Vibrational levels v = 0 to 7 of ²⁹Si¹²C⁺

The ⁴Σ⁻ state of ²⁹Si¹²C⁺, not rotating and with electron spin ignored, is modelled in cm⁻¹ on the whole line by

H = −5.741 d²/dx² + V, V = 28600y² + 700y³ + 700y⁴ + 800y⁵ + 1400y⁶, y = 1 − e⁻ˣ < 1.

Here x = 1.7(r − 1.824) for a bond length r in Å, and the reduced mass 8.4858 u gives the kinetic coefficient K = 5.741. V was fitted to B3LYP/def2-TZVPP energies from 1.58 to 2.24 Å (rms error 0.5 cm⁻¹ about its unrounded minimum) and made to keep a single well outside that range; the rounded numbers define H.

Enclose the eigenvalues E₀ < … < E₇. Could a single Morse curve have these 8 levels? All claims are about this model, not about experiment.

Bounds, including derived ones and any figure marked "at least", are rounded outwards (lower ones down, upper ones up). Unless stated otherwise, widths and differences come from the printed numbers.

A lower bound on E₇ from a trial function needs one on E₈ first. The Morse curve M = 28700(y + 0.002)² − 25 lies under V, since V − M ≈ 24.89 − 114.8y − 100y² + 700y³ + 700y⁴ + 800y⁵ + 1400y⁶ is never negative for y ≤ 1 (Sturm's theorem). Its levels, 813.453(v + ½) − 5.741(v + ½)² − 25, are lower bounds by the min–max principle: E₀ ≥ 380.2, E₁ ≥ 1182.2, E₂ ≥ 1972.7, E₃ ≥ 2751.7, E₄ ≥ 3519.2, E₅ ≥ 4275.3, E₆ ≥ 5019.8, E₇ ≥ 5752.9 and E₈ ≥ 6474.5.

As trial functions take φ_v = exp(−(70.52 − v)x − 70.9e⁻ˣ) L_v^(141.04 − 2v)(141.8e⁻ˣ), with L a Laguerre polynomial. They are the eigenfunctions of a Morse curve close to 28859(y + 0.00169)², and their mean energies ε and variances σ² are rational. Kato's inequalities, ε − σ²/(β − ε) ≤ E_v ≤ ε + σ²/(ε − α) for E_(v−1) ≤ α < ε < β ≤ E_(v+1), pass each level's best bound so far to its neighbour. Going down, the first step is 5783.6074 − 333.87/(6474.5 − 5783.6074) for E₇. Going up from E₀ ≤ 403.980, the first step is 1203.7570 + 132.09/799.777 for E₁.

v | ε | σ² | lower | upper
0 | 403.9798 | 54.03 | 403.912 | 403.980
1 | 1203.7570 | 132.09 | 1203.589 | 1203.923
2 | 1992.9991 | 161.22 | 1992.792 | 1993.204
3 | 2771.7790 | 155.83 | 2771.576 | 2771.980
4 | 3540.1661 | 137.33 | 3539.984 | 3540.345
5 | 4298.2259 | 134.68 | 4298.045 | 4298.404
6 | 5046.0202 | 185.02 | 5045.769 | 5046.268
7 | 5783.6074 | 333.87 | 5783.124 | 5784.061

Lehmann's method uses all functions at once: if (H − λ)(H − 6474.5) is negative on a j-dimensional space, at least j levels lie between λ and 6474.5, and as at most 8 lie below that, E_(8−j) > λ. Take exp(−(63.52 + k)x − 70.9e⁻ˣ) for k = 0, …, N − 1, which span φ₀ to φ₇ at N = 8. With Ritz values from above, the widths for some of the levels, in parts per million of the fundamental (799.8 cm⁻¹), are as follows. The first row is the table above, and the others are taken before rounding. Only the first row's time includes optimizing the exponents.

functions | E₀ | E₁ | E₃ | E₅ | E₆ | E₇ | time
one each | 85 | 420 | 510 | 450 | 620 | 1200 | 800 ms
N = 8 | <0.001 | <0.001 | 0.21 | 54 | 120 | 470 | 9 ms
N = 12 | <0.001 | <0.001 | <0.001 | 0.0080 | 0.032 | 15 | 10 ms
N = 16 | <0.001 | <0.001 | <0.001 | <0.001 | <0.001 | <0.001 | 20 ms

For v = 3 and 4, ε is provably below E_v (by up to 0.012), so the mean alone would have been a false upper bound. The best of these enclosures for ²⁹Si¹²C⁺, rounded outwards, are:

v | E_v | E_v − 2E_(v−1) + E_(v−2)
0 | [403.91515, 403.91516] | –
1 | [1203.72530, 1203.72531] | –
2 | [1992.99427, 1992.99428] | [−10.54120, −10.54116]
3 | [2771.79051, 2771.79052] | [−10.47275, −10.47271]
4 | [3540.17797, 3540.17798] | [−10.40880, −10.40876]
5 | [4298.21620, 4298.21621] | [−10.34925, −10.34921]
6 | [5045.96042, 5045.96043] | [−10.29403, −10.29399]
7 | [5783.46165, 5783.46166] | [−10.24301, −10.24297]

A Morse spectrum has equal second differences, so these levels are not one. Extrapolating it from the lowest three gives 21E₂ − 35E₁ + 15E₀ for v = 7. That lies in [5781.22107, 5781.22178], and is too low by at least 2.2 cm⁻¹.

Gaps and ratios use the printed bounds unless stated. Intermediate decimals and uncertified values are each rounded from full precision.